Spectral gap of a quantum graph with nine vertices and 17 wires

The wires are AB, AE, AG, AI, BC, BF, BI, CD, CF, CH, DE, DF, DG, EH, FH, GH, GI of length 1. The Hamiltonian is −d²/dx², with ψ continuous and outgoing slopes that add up to zero at each vertex, so λ₁ = 0. Bound the gap λ₂. Which wire's length matters most?

Bounds are rounded outwards (lower ones down, upper ones up). Percentages and ratios come from the printed bounds.

No single cut disconnects the graph, so rearrangement compares it with a ring of the same length 17: λ₂ ≥ 4π²/289 ≥ 0.136.

From above, take ψ linear on each wire, with A = 9, B = 3, C = −7, D = −5, E = −1, F = −7, G = 5, H = −5, I = 11.

wire | ℓ | ∫ψ′² | ∫ψ | ∫ψ²
AB | 1 | 36 | 6 | 39
AE | 1 | 100 | 4 | 73/3
AG | 1 | 16 | 7 | 151/3
AI | 1 | 4 | 10 | 301/3
BC | 1 | 100 | −2 | 37/3
BF | 1 | 100 | −2 | 37/3
BI | 1 | 64 | 7 | 163/3
CD | 1 | 4 | −6 | 109/3
CF | 1 | 0 | −7 | 49
CH | 1 | 4 | −6 | 109/3
DE | 1 | 16 | −3 | 31/3
DF | 1 | 4 | −6 | 109/3
DG | 1 | 100 | 0 | 25/3
EH | 1 | 16 | −3 | 31/3
FH | 1 | 4 | −6 | 109/3
GH | 1 | 100 | 0 | 25/3
GI | 1 | 36 | 8 | 67
all | 17 | 704 | 1 | 1775/3

With its mean removed, λ₂ ≤ 704/(1775/3 − 1²/17) = 8976/7543 ≤ 1.190.

On all such functions, ∫ψ′² − 1.17∫ψ² has the diagonal (2.44, 2.44, 2.44, 2.44, 1.83, 2.44, 2.44, 2.44, 1.83) and the off-diagonals −1.195 for ℓ = 1. Of its pivots 2.44, 1.85, 1.67, 1.58, −0.379, 22.5, 2.34, 4.24, 0.094, one is negative, so these functions' gap exceeds 1.17. The rest of a general ψ vanishes at the vertices, adds its energy without a cross term, and costs at least π². By Cauchy–Schwarz, 1/λ₂ ≤ 1/1.17 + 1/π², so λ₂ ≥ 1.046. Dividing the wires into equal elements, the same two arguments give:

length | nodes | lower | upper | width/upper | time
1 | 9 | 1.06 | 1.19 | 11% | 1 ms
1/2 | 26 | 1.082 | 1.113 | 2.8% | 1 ms
1/4 | 60 | 1.0865 | 1.0941 | 0.69% | 3 ms
1/8 | 128 | 1.0875 | 1.0895 | 0.18% | 9 ms

On a wire of length ℓ, a solution of energy k² is fixed by its end values, which allows an exact count. The number of levels below k² is Σ⌊kℓ/π⌋ plus the number of negative Gaussian pivots of the vertex matrix with diagonal Σ cot kℓ and off-diagonals −1/sin kℓ.

Here every kℓ is below π, so only the pivots count.

k | pivots, A to I | count
1.043 | 2.33, 1.76, 1.57, 1.48, −0.501, 17.0, 2.20, 4.01, 0.00021 | 1
1.0431 | 2.33, 1.76, 1.57, 1.48, −0.503, 17.0, 2.20, 4.00, −0.00097 | 2

The count alone gives 1.08784 ≤ λ₂ ≤ 1.08806, and its lower bound is 8.0 times the first one.

Shortening a wire cannot lower λ₂. Here each in turn loses a length of 1/2.

wire | trial ψ at its vertices | new λ₂ ≥ | new λ₂ ≤ | change of midpoint
AE | 9, −1 | 1.1918 | 1.1919 | +9.6%
BC | 3, −7 | 1.1903 | 1.1904 | +9.4%
BF | 3, −7 | 1.1903 | 1.1904 | +9.4%
DG | −5, 5 | 1.1811 | 1.1812 | +8.6%
GH | 5, −5 | 1.1811 | 1.1812 | +8.6%
BI | 3, 11 | 1.1966 | 1.1967 | +10%
AB | 9, 3 | 1.1548 | 1.1549 | +6.1%
GI | 5, 11 | 1.1791 | 1.1792 | +8.4%
AG | 9, 5 | 1.1487 | 1.1488 | +5.6%
DE | −5, −1 | 1.1112 | 1.1113 | +2.1%
EH | −1, −5 | 1.1112 | 1.1113 | +2.1%
AI | 9, 11 | 1.1891 | 1.1892 | +9.3%
CD | −7, −5 | 1.1254 | 1.1255 | +3.4%
CH | −7, −5 | 1.1254 | 1.1255 | +3.4%
DF | −5, −7 | 1.1254 | 1.1255 | +3.4%
FH | −7, −5 | 1.1254 | 1.1255 | +3.4%
CF | −7, −7 | 1.1334 | 1.1335 | +4.2%

Among these, the largest rise is 10%, for BI.